The kinetic energy of the propargyl radical from energy bounds alone

The propargyl radical, H₂CCCH, is planar (yz), with C–C′–C″–H′ in that order along the twofold axis z. It has C–H = 1.09 Å, C–C′ = 1.37 Å, C′–C″ = 1.23 Å, C″–H′ = 1.07 Å and ∠HCC′ = 121°. Ĥ is the Coulomb Hamiltonian of 5 electrons (16 more are frozen) in 10 orbitals: 1b₁² 2b₂² 2b₁¹ of Hartree–Fock (ROHF) in cc-pVDZ, and the 7 virtual combinations closest to the STO-3G space. Its rounded integrals define a finite-basis problem, not the continuum one. Energies are in mEh, with totals counted from E(ROHF) = −115.243 Eh. The spin-averaged Fock levels are 1b₁ −431 (50% on C′), 2b₂ −385 (50% on C″), 2b₁ −126 (81% on C), 3b₂ 314 (46% on C″), 3b₁ 401 (50% on C′), 8a₁ 507 (36% on C″), 9a₁ 605 (47% on H), 4b₂ 722 (46% on C), 10a₁ 751 and 11a₁ 1362 (43% on C′). Percentages are uncertified weights of orbitals on sets of like atoms and, below, of vectors in excitations i → a of the ROHF determinant (only the largest are listed).

ψ is the lowest of 830 ²B₁ states (in C₂v), and A is the kinetic energy, ½Σp² over the 5 active electrons (in Eh). Operators are projected on these states. Enclose ⟨A⟩ in ψ from the concavity of the lowest energy of Ĥ + λA, using a sharp floor under the second level and these trial states, found anew at each λ in fixed orbitals: configuration interaction truncated by excitation rank. Bounds are rounded outwards. Widths are taken from the printed bounds; other table entries, intermediate steps and diagnostics use unrounded values.

As exceptions, the worked example's bounds on ⟨A⟩, its δ, each λ* and ratios quoted in the text come from the printed numbers. The Ritz bound U is rounded up, and Temple's L down.

Shell by shell, ROHF gives 2×1.019 (1b₁) + 2×1.077 (2b₂) + 1.171 (2b₁) ≈ 5.36. A's spectrum lies between A₋ = 5.2 and A₊ = 17.9. With ψ as a trial state, the lowest ²B₁ level of Ĥ + λ(A − 5.36) obeys E₀(λ) ≤ E₀(0) + λ(⟨A⟩ − 5.36). So ⟨A⟩ is enclosed by a Ritz bound U ≥ E₀(0) and Temple's L = E − σ²/(β − E) ≤ E₀(±λ), where E and σ are a trial state's mean energy and spread. β is the second level (at λ = 0, 67% 1b₁ → 2b₁) rounded down, and is proved by an untimed Cholesky factorization after lifting the lowest state. λ is in mEh per Eh.

CISDT (372 functions) has U = −67.1. At λ = 200, L = −54.56 − 39.308²/(177 + 54.56) ≈ −61.3, so ⟨A⟩ ≥ 5.36 + (−61.3 + 67.1)/200 ≈ 5.38. At λ = −100, L = −81.94 − 62.699²/(52 + 81.94) ≈ −111.3, so ⟨A⟩ ≤ 5.36 + (−67.1 + 111.3)/100 ≈ 5.81.
λ | E | σ | β | L | ⟨A⟩
−500 | −1217.4 | 123 | −1450 | none | –
−200 | −108.5 | 77.0 | −37 | −191.4 | ≤ 5.99
−100 | −81.9 | 62.7 | 52 | −111.3 | ≤ 5.81
−50 | −73.5 | 57.1 | 84 | −94.3 | ≤ 5.91
−20 | −69.5 | 54.2 | 100 | −86.9 | ≤ 6.35
0 | −67.2 | 52.4 | 110 | −82.8 | –
50 | −62.4 | 48.4 | 131 | −74.6 | ≥ 5.21
100 | −58.9 | 45.0 | 148 | −68.7 | ≥ 5.34
200 | −54.6 | 39.3 | 177 | −61.3 | ≥ 5.38
500 | −54.6 | 28.6 | 237 | −57.4 | ≥ 5.37

Summed over excited states, the uncertified curvature −E₀″(0) is χ = 2×0.127²/563 (24% 1b₁ 2b₂ → 2b₁ 3b₂) + 2×0.115²/650 (49% 1b₁ → 3b₁) + 2×0.174²/828 (62% 2b₂ → 4b₂) + 2×0.228²/986 (24% 2b₂ 2b₁ → 3b₂ 3b₁) + … ≈ 0.000689. If the uncertainty δ = U − L(0) = 15.7 and χ stayed constant, ±λ would give a width of 2δ/λ + χλ, which is least, 0.29, at λ* = √(31.4/0.000689) ≈ 210. At the two best λ, though, E − L is 6.7 and 29. Of the actual 0.43, rounding aside, about 72% comes from the errors of L, 23% from curvature and the rest from the error of U. Upper bounds E cannot replace L: doing so at λ = ±10 would claim [5.4666, 5.4729], and miss the true 5.4783.

For each trial space, trying round λ in a range set by λ*, the excitation gap and A's spread, and with the width in units of 0.115, the distance from ROHF's 5.363 to the uncertified true 5.478:
trial | dimension | ms each | δ | λ* | best λ tried | lower | upper | width
ROHF | 1 | <0.1 | 720 | 1400 | 500, −100 | A₋ | A₊ | 110
CIS | 9 | 0.4 | 540 | 1300 | 500, −100 | A₋ | 14.7 | 83
CISD | 92 | 1 | 24 | 260 | 500, −100 | 5.36 | 5.94 | 5.0
CISDT | 372 | 14 | 16 | 210 | 200, −100 | 5.38 | 5.81 | 3.7
CISDTQ | 724 | 73 | 0.014 | 6.4 | ±5 | 5.4739 | 5.4830 | 0.079

From CISDT to CISDTQ, δ shrinks 1100-fold and the width 47-fold. The ROHF value, 5.36296, is first excluded by CISDT, and CISDTQ proves that correlation in this space raises ⟨A⟩ by 0.1109 to 0.1201 Eh. Of the uncertified shift, 0.115, changes of occupation (chiefly 1b₁ −0.064, 2b₂ −0.053, 2b₁ +0.004, 3b₂ +0.049 and 3b₁ +0.059) supply 0.125. The other −0.010 is off-diagonal, A_pq times the density matrix, with its largest terms from 2b₁–3b₁ (2×0.0954×(−0.0443) ≈ −0.0085), 1b₁–2b₁ (2×0.0461×(−0.0603) ≈ −0.0056) and 3b₂–4b₂ (2×0.178×0.0112 ≈ 0.0040).

Varying C–C′, with new orbitals but λ kept near its best value above, CISDTQ gives:
C–C′ | ROHF value | β − U | δ | λ | lower | upper
1.20 Å | 5.42 | 186 | 0.0085 | ±5 | 5.5296 | 5.5367
1.37 Å | 5.36 | 179 | 0.014 | ±5 | 5.4739 | 5.4830
1.60 Å | 5.37 | 201 | 0.0064 | ±5 | 5.4808 | 5.4867
1.80 Å | 5.37 | 224 | 0.0030 | ±5 | 5.4908 | 5.4949
2.20 Å | 5.39 | 254 | 0.00077 | ±5 | 5.5151 | 5.5180